Three lower bounds compared for a sech-type well in two-dimensional hyperbolic space

(a) A particle in two-dimensional hyperbolic space of curvature −1 has H = −∇² + V with V = −4 sech²r − sech⁶r (ħ²/2m = 1), where r is the distance from a fixed point. E₀ is its lowest energy. Bound E₀ by a solvable potential, by a factorization and by Temple's inequality.
(b) As in (a), with V = −4 sech²r − 4 sech⁶r.

Bounds are rounded outwards (lower ones down, upper ones up), and energy variances are rounded up. Gaps, percentages and ratios of misses come from the rounded numbers as printed.

(a) The ground state has no node, so work among radial states. Here ∇²ψ = ψ″ + ψ′ coth r, with weight sinh r. Put y = sech²r ∈ (0, 1], so that y′ = −2y tanh r, tanh²r = 1 − y and V = −4y − y³.

The Pöschl–Teller potential V₀ = −126y/25 has levels eₙ = 1/4 − (13/10 − 2n)² for n < 13/20, and a continuum from 1/4. Since
  V − V₀ = 26y/25 − y³ = y(1 − y)(1 + y) + y/25 ≥ 0
min–max gives E₀ ≥ −36/25.

For real W(r), integrating ‖ψ′ + Wψ‖² by parts gives H = A†A + U, with A = d/dr + W and U = V + div W − W², where div W = W′ + W coth r. As A†A ≥ 0, E₀ ≥ inf U, and a number lies under U if the difference can be written with no negative term. With W = (a + by) tanh r, U = a − a² + (a² − 2ab + a − b − 4)y + (2ab − b² + 3b)y² + (b² − 1)y³, and inf U is largest near a = 1.64 and b = 0.272. For W = (13/8 + 23y/80) tanh r,
  div W = 13/8 + 107y/80 + 69y²/80 and W² = 169/64 − 273y/160 − 5451y²/6400 − 529y³/6400
  U = −65/64 − 153y/160 + 10971y²/6400 − 5871y³/6400
  U + 19/16 = (y − 5/12)²(12157/12800 − 5871y/6400) + (515/73728 − 113y/20480) ≥ 0
so E₀ ≥ −19/16 = −1.1875.

Let E₁ be the bottom of the rest of the spectrum in this sector. The Pöschl–Teller potential V₀ = −6y has levels eₙ = 1/4 − (3/2 − 2n)² for n < 3/4, and a continuum from 1/4. Since
  V − V₀ = 2y − y³ = y(1 − y)(1 + y) + y ≥ 0
min–max gives E₁ ≥ 1/4. If E₁ ≥ ρ, then (H − E₀)(H − ρ) ≥ 0, so a state of mean energy η < ρ and variance σ² gives Temple's bounds η − σ²/(ρ − η) ≤ E₀ ≤ η.

For ψ = φ = (sech r)^(11/6), (H + 55/36)ψ = (43y/36 − y³)φ. Averaging over the normalized φ², ⟨yⁿ⁺¹⟩/⟨yⁿ⟩ = (3n + 4)/(3n + 7), so ⟨y⟩ = 4/7, ⟨y²⟩ = 2/5, ⟨y³⟩ = 4/13, ⟨y⁴⟩ = 1/4 and ⟨y⁶⟩ = 2/11. Then
  (ψ, (H + 55/36)ψ) = ⟨43y/36 − y³⟩ = 43/63 − 4/13 = 307/819
  ‖(H + 55/36)ψ‖² = ⟨1849y²/1296 − 43y⁴/18 + y⁶⟩ = 1849/3240 − 43/72 + 2/11 = 2767/17820
so η = −55/36 + 307/819 = −1259/1092 and σ² = 2767/17820 − (307/819)² < 0.0148. Thus E₀ ≥ −1259/1092 − 0.0148/(1/4 + 1259/1092) > −1.1635.

So −1.1635 ≤ E₀ ≤ −1.1529, a gap of 0.75% of the binding energy (1.41 below the continuum at 1/4). Numerically (uncertified) E₀ ≈ −1.15647. On the same scale the lower bounds −1.4400, −1.1875 and −1.1635 miss it by 20%, 2.2% and 0.50%, and the upper by 0.25%. Here Temple's inequality comes 0.03103/0.00703 ≈ 4.4 times closer than the factorization.

(b) Put y = sech²r ∈ (0, 1], so that y′ = −2y tanh r, tanh²r = 1 − y and V = −4y − 4y³.

The Pöschl–Teller potential V₀ = −70y/9 has levels eₙ = 1/4 − (11/6 − 2n)² for n < 11/12, and a continuum from 1/4. Since
  V − V₀ + 2/9 = 2/9 + 34y/9 − 4y³ = (1 − y)(2/9 + 4y + 4y²) ≥ 0
min–max gives E₀ ≥ −28/9 − 2/9 = −10/3.

With W = (a + by) tanh r, U = a − a² + (a² − 2ab + a − b − 4)y + (2ab − b² + 3b)y² + (b² − 4)y³, and inf U is largest near a = 1.85 and b = 1.02. For W = (15/8 + y) tanh r,
  div W = 15/8 + 7y/8 + 3y² and W² = 225/64 + 15y/64 − 11y²/4 − y³
  U = −105/64 − 215y/64 + 23y²/4 − 3y³
  U + 34/15 = 601/960 − 215y/64 + 23y²/4 − 3y³ = (y − 9/20)²(61/20 − 3y) + (101/12000 − 11y/1600) ≥ 0
so E₀ ≥ −34/15 > −2.2667.

The Pöschl–Teller potential V₀ = −35y/4 has levels eₙ = 1/4 − (2 − 2n)² for n < 1, and a continuum from 1/4. Since
  V − V₀ = 19y/4 − 4y³ = y(1 − y)(4 + 4y) + 3y/4 ≥ 0
min–max gives E₁ ≥ 1/4.

For ψ = (1 + y/2)φ with φ = sech²r, (H + 2)ψ = (−3y + 8y² − 4y³ − 2y⁴)φ. Averaging over the normalized φ², ⟨yⁿ⁺¹⟩/⟨yⁿ⟩ = (2n + 3)/(2n + 5), so ⟨y⟩ = 3/5, ⟨y²⟩ = 3/7, ⟨y³⟩ = 1/3, ⟨y⁴⟩ = 3/11, ⟨y⁵⟩ = 3/13, ⟨y⁶⟩ = 1/5, ⟨y⁷⟩ = 3/17 and ⟨y⁸⟩ = 3/19. Then
  ‖ψ‖² = ⟨1 + y + y²/4⟩ = 1 + 3/5 + 3/28 = 239/140
  (ψ, (H + 2)ψ) = ⟨−3y + 13y²/2 − 4y⁴ − y⁵⟩ = −9/5 + 39/14 − 12/11 − 3/13 = −3363/10010
  ‖(H + 2)ψ‖² = ⟨9y² − 48y³ + 88y⁴ − 52y⁵ − 16y⁶ + 16y⁷ + 4y⁸⟩ = 27/7 − 16 + 24 − 12 − 16/5 + 48/17 + 12/19 = 1269/11305
so η = −2 + (−3363/10010)/(239/140) = −75080/34177 and σ² = (1269/11305)/(239/140) − (6726/34177)² < 0.0271. Thus E₀ ≥ −75080/34177 − 0.0271/(1/4 + 75080/34177) > −2.2079.

So −2.2079 ≤ E₀ ≤ −2.1967, a gap of 0.46% of the binding energy (2.45 below the continuum at 1/4). Numerically (uncertified) E₀ ≈ −2.19796. On the same scale the lower bounds −3.3334, −2.2667 and −2.2079 miss it by 46%, 2.8% and 0.41%, and the upper by 0.051%. Here Temple's inequality comes 0.06874/0.00994 ≈ 6.9 times closer than the factorization.